Error bounds on the quadrupole moment Θ_xx of PF₂⁺

PF₂⁺ lies in the yz plane, with z pointing from P along the bisector of its two equal bonds. It has P–F = 1.54 Å and ∠FPF = 102°. Ĥ is the Coulomb Hamiltonian of 16 electrons (16 more are frozen) in 11 orbitals: 3b₂² 6a₁² 4b₂² 7a₁² 2b₁² 1a₂² 5b₂² 8a₁² of Hartree–Fock (RHF) in cc-pVDZ, and the 3 virtual combinations closest to the STO-3G space. Its rounded integrals define a finite-basis problem, not the continuum one. Energies are in mEh, with totals counted from E(RHF) = −539.307 Eh. The Fock levels are 3b₂ −1948 (91% on F), 6a₁ −1202 (65% on F), 4b₂ −1073 (85% on F), 7a₁ −1047 (87% on F), 2b₁ −1026 (86% on F), 1a₂ −978 (100% on F), 5b₂ −968 (100% on F), 8a₁ −826 (69% on P), 3b₁ −253 (86% on P), 6b₂ 22 (77% on P) and 9a₁ 69 (69% on P). Percentages are uncertified weights of orbitals on sets of like atoms and, below, of vectors in excitations i → a of the RHF determinant (only the largest are listed).

ψ is the lowest of 2351 ¹A₁ states (in C₂v), and A is the quadrupole moment Θ_xx, ½Σq(3x² − r²) over all charges q, about the centre of nuclear charge (in ea₀²). Operators are projected on these states. Enclose ⟨A⟩ in ψ from the means E, a and standard deviations σ, Δ of Ĥ, A in trial states φ: configuration interaction truncated by excitation rank. A sharp floor under the second level may be used. Bounds are rounded outwards. Widths are taken from the printed bounds; other table entries, intermediate steps and diagnostics use unrounded values.

As an exception, ratios quoted in the text come from the printed numbers. Bounds on sin θ are rounded up, and the worst-case cos θ down.

The one-electron matrix of A has the rounded eigenvalues −1.25, −0.27, 1.09, 1.93, 2, 2.15, 2.28, 3.05, 3.21, 3.68, 4.43, and the nuclei and frozen electrons add −38.68. Filling the unrounded ones from either end with 8 pairs gives A₋ = −16.8 ≤ A ≤ A₊ = 6.9. Shell by shell, RHF gives −38.676 (nuclei and frozen electrons) + 2×2.486 (3b₂) + 2×2.566 (6a₁) + 2×3.100 (4b₂) + 2×2.850 (7a₁) + 2×1.623 (2b₁) + 2×2.154 (1a₂) + 2×3.276 (5b₂) + 2×2.127 (8a₁) ≈ 1.69. The determinant's Δ² = 2×1.53² (6a₁ → 9a₁) + 2×1.37² (2b₁ → 3b₁) + 2×0.788² (4b₂ → 6b₂) + 2×0.450² (8a₁ → 9a₁) + 2×0.305² (7a₁ → 9a₁) + … ≈ 3.21², and its σ² = 331² is 6.9% 4b₂ 2b₁ → 3b₁ 6b₂, 5.2% 8a₁² → 6b₂² and 4.6% 1a₂ 5b₂ → 3b₁ 9a₁. The second ¹A₁ level (76% 2b₁ → 3b₁), rounded down, is β = 333. A verified Cholesky factorization of Ĥ − β plus a rank-one term proves that only ψ lies below it (this step needs the whole matrix, and is not timed below).

Write ψ = φ cos θ + χ sin θ, with χ ⊥ φ. Any admixture of levels above β adds to the spread of φ's energy, so (Temple, Eckart) tan θ ≤ σ/(β − E), which for CISD is 127.8/(333 + 66.7): at worst, sin θ = 0.305 and cos θ = 0.9523. If B ⪰ 0 has mean b in φ, Cauchy–Schwarz gives ⟨B⟩ ≥ ⟨ψ|B|φ⟩²/b ≥ (b cos θ − Δ sin θ)²/b for a positive bracket (Weinhold). Here a = 1.15 and Δ = 3.106. For B = A + 16.8 the bracket is 17.95×0.9523 − 3.106×0.305 = 16.15, so ⟨A⟩ ≥ −16.8 + 16.15²/17.95 ≈ −2.3. For B = 6.9 − A the bracket is 5.75×0.9523 − 3.106×0.305 = 4.53, so ⟨A⟩ ≤ 6.9 − 4.53²/5.75 ≈ 3.4.

The same steps for each trial state, with the milliseconds taken to find it, give:
φ | dimension | ms | E | σ | a | Δ | sin θ ≤ | lower | upper
RHF | 1 | <0.1 | 0.0 | 331 | 1.69 | 3.21 | 0.706 | −10.5 | 6.6
CISD | 94 | 0.4 | −66.7 | 128 | 1.15 | 3.11 | 0.305 | −2.3 | 3.4
CISDT | 445 | 7 | −71.1 | 66.1 | 1.14 | 3.08 | 0.162 | −0.3 | 2.3
CISDTQ | 1269 | 160 | −72.5 | 18.5 | 1.11 | 3.08 | 0.0457 | 0.79 | 1.41
CISDTQ5 | 2031 | 610 | −72.6 | 4.24 | 1.11 | 3.07 | 0.0105 | 1.04 | 1.18

The RHF value, 1.688, is first excluded by CISDTQ, and CISDTQ5 proves that correlation in this space lowers ⟨A⟩ by 0.50 to 0.65 ea₀². ⟨A⟩ is positive, as CISDTQ is the first to prove. The width at CISDTQ5 is 24% of 0.575, the distance from RHF's 1.688 to the uncertified true 1.113.

Diagonalization (uncertified) gives E₀ = −72.58 and ⟨A⟩ = 1.113, and locates the slack. For some of the trial states, the table compares the bound on sin θ that an exact E₀ would allow with the true value, and then shows what the error χ is made of and how much it changes ⟨A⟩:
φ | E − E₀ | Eckart's √((E − E₀)/(β − E₀)) | true sin θ | χ | unsigned cosine of χ and (A − a)φ | linear term, sin 2θ ⟨χ, Aφ⟩ | ⟨A⟩ − a
CISD | 5.9 | 0.13 | 0.055 | 65% triples | 0.078 | −0.026 | −0.037
CISDT | 1.5 | 0.062 | 0.025 | 88% quadruples | 0.13 | −0.020 | −0.023
CISDTQ | 0.079 | 0.014 | 0.0046 | 89% 5-fold excitations | 0.020 | −0.00056 | −0.00068
CISDTQ5 | 0.0039 | 0.0031 | 0.00095 | 98% 6-fold excitations | 0.010 | −6.0×10⁻⁵ | −6.7×10⁻⁵

At CISDT, the bound on sin θ is 6.5 times the truth: it allows for an error only 406 above E₀, while the root-mean-square excitation is 2660. For CISDT, (A − a)φ is 91% singles and χ mainly quadruples, and taking the two as parallel overstates the linear term 7.7-fold.

With CISDTQ5's sin θ ≤ 0.0105, other observables are bounded too:
observable | range | RHF | a | Δ | lower | upper
occupation of 3b₁, the number of electrons in that orbital | [0, 2] | 0 | 0.057 | 0.296 | 0.051 | 0.064
electron repulsion, Σ1/r_ij over pairs of the 16 active electrons (in Eh) | [45.9, 58] | 51.811 | 51.528 | 1.73 | 51.491 | 51.565

Varying ∠FPF, with new orbitals, CISDTQ5 gives:
∠FPF | β − E | σ | sin θ ≤ | range | a | Δ | lower | upper
90° | 403 | 4.14 | 0.0103 | [−14.6, 6.5] | 0.93 | 2.86 | 0.86 | 0.99
102° | 406 | 4.24 | 0.0105 | [−16.8, 6.9] | 1.11 | 3.07 | 1.04 | 1.18
120° | 388 | 4.60 | 0.0119 | [−19.8, 7.6] | 1.28 | 3.39 | 1.19 | 1.37
140° | 296 | 5.23 | 0.0177 | [−22.5, 8.2] | 1.24 | 3.63 | 1.10 | 1.37
160° | 223 | 5.94 | 0.0266 | [−24.4, 8.6] | 1.07 | 3.69 | 0.85 | 1.27

So ⟨A⟩ rises at each step up to 120°.